Cutting a C₁₄H₁₄ dication with one hexagon into fragments: lower bounds in the Hubbard model

The neutral parent is C₁₄H₁₄, with the SMILES [CH2]C(=C)C=C(C([CH2])=C)c1ccccc1. Its 14 carbons, numbered in that order, have one π orbital each, and the 14 bonds are 1–2–3, 4–5–6–7, 9–10–11–12–13–14, 2–4, 5–9, 6–8 and 9–14. The Hamiltonian is H = −t Σ hᵢⱼ + U Σ nᵢ↑nᵢ↓, where hᵢⱼ = Σσ (c†ᵢσ cⱼσ + h.c.) hops along a bond. Here t = 1 and U = 8, so energies are in units of t.

We bound E₀, the lowest energy of this finite lattice model with 12 π electrons, using interacting pieces of at most six atoms.

Bounds are rounded outwards (lower ones down, upper ones up). Gaps and percentages come from the printed numbers.

From above, the best determinant found, which breaks spin symmetry with |n↑ − n↓| up to 0.97, gives −5.488 and a matrix-product state of bond dimension 200 gives E₀ ≤ −7.396, with a hopping energy of −10.2. For a lower bound, put xᵢ = nᵢ − 1 and qᵢ = xᵢ²/2. Since Σxᵢ = −2, the on-site terms equal 8Σqᵢ − 8, and any multiple μ(Σxᵢ + 2) can be subtracted. If H is cut into pieces, E₀ is at least the sum of their lowest eigenvalues, each taken over all electron numbers N and spins S (Anderson's bound).

Start with the bonds. Each term is shared equally among those of the 14 pieces that contain it. Here μ = −3.6, which leaves a constant of −0.8. Like pieces share a row.

piece | how many | N, S | energy ≥
−h₁₂ + 8q₁ + (8/3)q₂ + 3.6x₁ + 1.2x₂ | 4 | 2, 0 | −0.775
−h₂₄ + (8/3)q₂ + 4q₄ + 1.2x₂ + 1.8x₄ | 4 | 2, 0 | −0.953
−h₅₆ + (8/3)(q₅ + q₆) + 1.2(x₅ + x₆) | 2 | 2, 0 | −1.071
−h₁₀,₁₁ + 4(q₁₀ + q₁₁) + 1.8(x₁₀ + x₁₁) | 4 | 2, 0 | −0.829

So E₀ ≥ −0.8 − 4×0.775 − 4×0.953 − 2×1.071 − 4×0.829 = −13.170. The pieces' ground states disagree: ⟨q₆⟩ is 0.074 in {6, 7} but 0.111 in {5, 6} (the symmetry-averaged trial state has 0.098). Moving a little of a term to the piece where it contributes the higher energy raises the sum.

The next table tunes the shares, then adds a free-electron piece that spans the whole graph (its minimum is −Σ|one-electron levels|), and then lets overlapping pieces trade terms Sᵢ·Sⱼ, xᵢxⱼ and longer hops that cancel in the sum. Each entry has its own tuned μ. A piece that lies inside a larger one is dropped. A linking piece is a bond that those rings miss, with its neighbours if that makes at most six.

pieces | how many | atoms in each | equal | tuned | free piece | trades | gap/hopping energy | seconds
bonds | 14 | 2 | −13.065 | −12.978 | −12.151 | −12.151 | 47% | 2.0
stars (an atom and its neighbours) | 10 | 3–4 | −9.420 | −8.698 | −8.698 | −8.661 | 12% | 4.5
connected triples | 18 | 3 | −10.316 | −9.809 | −9.809 | −9.555 | 21% | 7.3
hexagons with linking pieces | 5 | 5–6 | −8.779 | −7.861 | −7.861 | −7.780 | 3.8% | 28
connected sets of four | 24 | 4 | −10.034 | −8.497 | −8.497 | −8.459 | 10% | 15
bonds with all their neighbours | 10 | 4–6 | −9.293 | −8.231 | −8.231 | −8.132 | 7.2% | 26

For the hexagons with linking pieces, the three steps remove 66%, 0% and 6% of the equal shares' gap.

Here is a whole certificate on the hexagons with linking pieces, with the shares from the column “tuned” rounded. Here μ = −2.7, which leaves a constant of −2.6. One piece is left with no terms. A piece's slack is its mean in the trial state less its bound.

piece | copies | N, S | energy ≥ | slack
−(h₁₂ + h₂₃ + h₂₄) − 0.3h₄₅ + 8(q₁ + q₂ + q₃) + 5.9q₄ + 0.7q₅ + 2.7(x₁ + x₂ + x₃) + 2x₄ + 0.2x₅ | 1 | 5, 1/2 | −1.128 | 0.080
−0.4(h₄₅ + h₅₉) − 0.8h₅₆ − (h₆₇ + h₆₈) + 1.1(q₄ + q₉) + 4.2q₅ + 7.7q₆ + 8(q₇ + q₈) + 0.3(x₄ + x₉) + 1.3x₅ + 2.6x₆ + 2.7(x₇ + x₈) | 1 | 5, 1/2 | −1.310 | 0.132
−0.3h₄₅ − 0.2(h₅₆ + h₉,₁₀ + h₉,₁₄) − 0.6h₅₉ + q₄ + 3.1q₅ + 0.3q₆ + 3.3q₉ + 0.4(q₁₀ + q₁₄) + 0.4x₄ + 1.2(x₅ + x₉) + 0.1(x₆ + x₁₀ + x₁₄) | 1 | 5, 1/2 | −0.758 | 0.177
−0.8(h₉,₁₀ + h₉,₁₄) − (h₁₀,₁₁ + h₁₁,₁₂ + h₁₂,₁₃ + h₁₃,₁₄) + 3.6q₉ + 7.6(q₁₀ + q₁₄) + 8(q₁₁ + q₁₂ + q₁₃) + 1.2x₉ + 2.6(x₁₀ + x₁₄) + 2.7(x₁₁ + x₁₂ + x₁₃) | 1 | 5, 1/2 | −2.095 | 0.106

So E₀ ≥ −2.6 − 1.128 − 1.310 − 0.758 − 2.095 = −7.891. The slacks add up to 0.495, which is this certificate's gap, and 36% of that lies in the piece on {4, 5, 6, 9, 10, 14}. The best entry in the table of all the cuts gives −7.780 ≤ E₀ ≤ −7.396.